Temple and Schur bounds for Mn₅ as a 5-site fragment of the square lattice

Sites 1, 3, 5 are Mn³⁺ (s = 2); sites 2, 4 are Mn⁴⁺ (s = 3/2). H = Σ J Sᵢ·Sⱼ over 5 bonds (model values, cm⁻¹):
J = 44 on 1–4
J = 40 on 4–5
J = 25 on 2–3
J = 20 on 1–2, 2–5
Bound E(S), the lowest energy of total spin S, and find the ground state's spin.

Bounds are rounded outwards (lower ones down, upper ones up), and the squared elements w and the terms of Schur's sum are rounded up. Errors and differences come from the printed numbers.

With S(…) summing spins, H is H₀ = 40 S(1,5)·S₄ + 20 S(1,3,4,5)·S₂ plus V = 4 S₁·S₄ + 5 S₂·S₃ − 20 S₂·S₄. If S(1,5), S(1,4,5) and S(1,3,4,5) have spins a, b and c, H₀ has Kambe's levels ε = −20 a(a+1) + 20 b(b+1) − 10 c(c+1) + 10 S(S+1) − 112.5. Piece by piece,
  4 S₁·S₄ ≥ −4×(3/2)×(2 + 1) = −18
  5 S₂·S₃ ≥ −5×(3/2)×(2 + 1) = −22.5
  −20 S₂·S₄ ≥ −20×(3/2)×(3/2) = −45
So V ≥ −18 − 22.5 − 45 = −85.5.

By Weyl, a sector's nth level is at least its nth ε − 85.5; ρ is this bound for n = 2. Its first Kambe state has ⟨H⟩ = η ≥ E, where each bond of V adds J × projection factors × the dot product of the groups it joins. V's squared elements w to other states follow from 6j symbols, and only nonzero ones are listed. Temple gives E ≥ η − Σw/(ρ − η) if η < ρ. The Schur complement gives E ≥ L if L < ρ and Σ w/(ε − 85.5 − L) ≤ η − L.

S = 3, 52 multiplets: (a, b, c) = (4, 5/2, 9/2) at ε = −465, (4, 5/2, 7/2) at −375, (4, 7/2, 9/2) at −325, (3, 3/2, 7/2) at −315, …
  η = −465 + 4×(1/2)×(−15/2) + 5×(4/9)×(−33/4) − 20×(−5/21)×(−33/4) = −11290/21, between −537.62 and −537.619, and ρ = −460.5.
  To (4, 5/2, 7/2) at −375: w = (7×5 − 3×20)²×25/882 < 17.72
  To (4, 7/2, 9/2) at −325: w = 20²×55/98 < 224.5
  To (3, 5/2, 9/2) at −305: w = 4²×135/112 < 19.29
  To (4, 7/2, 7/2) at −235: w = 20²×5/392 < 5.103
  Temple: E ≥ −537.62 − 266.613/77.119 ≥ −541.08.
  Schur: L = −539.74 works, as 17.72/79.24 + 224.5/129.24 + 19.29/149.24 + 5.103/219.24 ≤ 0.224 + 1.738 + 0.13 + 0.024 = 2.116 ≤ 2.12.

S = 2, 50 multiplets: (a, b, c) = (4, 5/2, 7/2) at ε = −435, (3, 3/2, 7/2) at −375, (4, 5/2, 5/2) at −365, (4, 5/2, 3/2) at −315, …
  η = −435 + 4×(1/2)×(−15/2) + 5×(26/63)×(−27/4) − 20×(−37/147)×(−27/4) = −48795/98, between −497.909 and −497.908, and ρ = −460.5.
  To (4, 5/2, 5/2) at −365: w = (7×5 − 3×20)²×108/2401 < 28.12
  To (4, 7/2, 7/2) at −295: w = 20²×10125/9604 < 421.7
  To (3, 5/2, 7/2) at −275: w = 4²×135/112 < 19.29
  To (4, 7/2, 5/2) at −225: w = 20²×135/4802 < 11.25
  Temple: E ≥ −497.909 − 480.36/37.408 ≥ −510.76.
  Schur: L = −502.12 works, as 28.12/51.62 + 421.7/121.62 + 19.29/141.62 + 11.25/191.62 ≤ 0.545 + 3.468 + 0.137 + 0.059 = 4.209 ≤ 4.211.

Diagonalization certifies −538.93899 ≤ E(3) ≤ −538.93898. Errors from that upper end, relative to η − E ≈ −537.619 + 538.93898 = 1.31998, with Schur and Ritz keeping the lowest Kambe states exactly:
  Weyl: ≥ −550.5 (876%)
  Temple: ≥ −541.08 (162%)
  1 state: ≥ −539.74 (61%), ≤ −537.619 (100%)
  2 states: ≥ −539.53 (45%), ≤ −537.76 (89%)
  3 states: ≥ −538.981 (3.2%), ≤ −538.82 (9.0%)
  6 states: ≥ −538.9459 (0.52%), ≤ −538.922 (1.3%)
  9 states: ≥ −538.9406 (0.12%), ≤ −538.9345 (0.34%)
  16 states: ≥ −538.93999 (0.077%), ≤ −538.9362 (0.21%)
Second-order perturbation theory, −537.619 − 17.72/90 − 224.5/140 − 19.29/160 − 5.103/230 ≈ −539.56, is too low by 47% of η − E.

For other spins Weyl gives E(1) ≥ −490.5 from (4, 5/2, 5/2), E(4) ≥ −470.5 from (4, 5/2, 9/2), E(0) ≥ −460.5 from (4, 5/2, 3/2), and no less for the rest. So S = 3 is lowest, by between −502.12 + 538.93898 = 36.81898 and −497.908 + 538.93899 = 41.03099 cm⁻¹.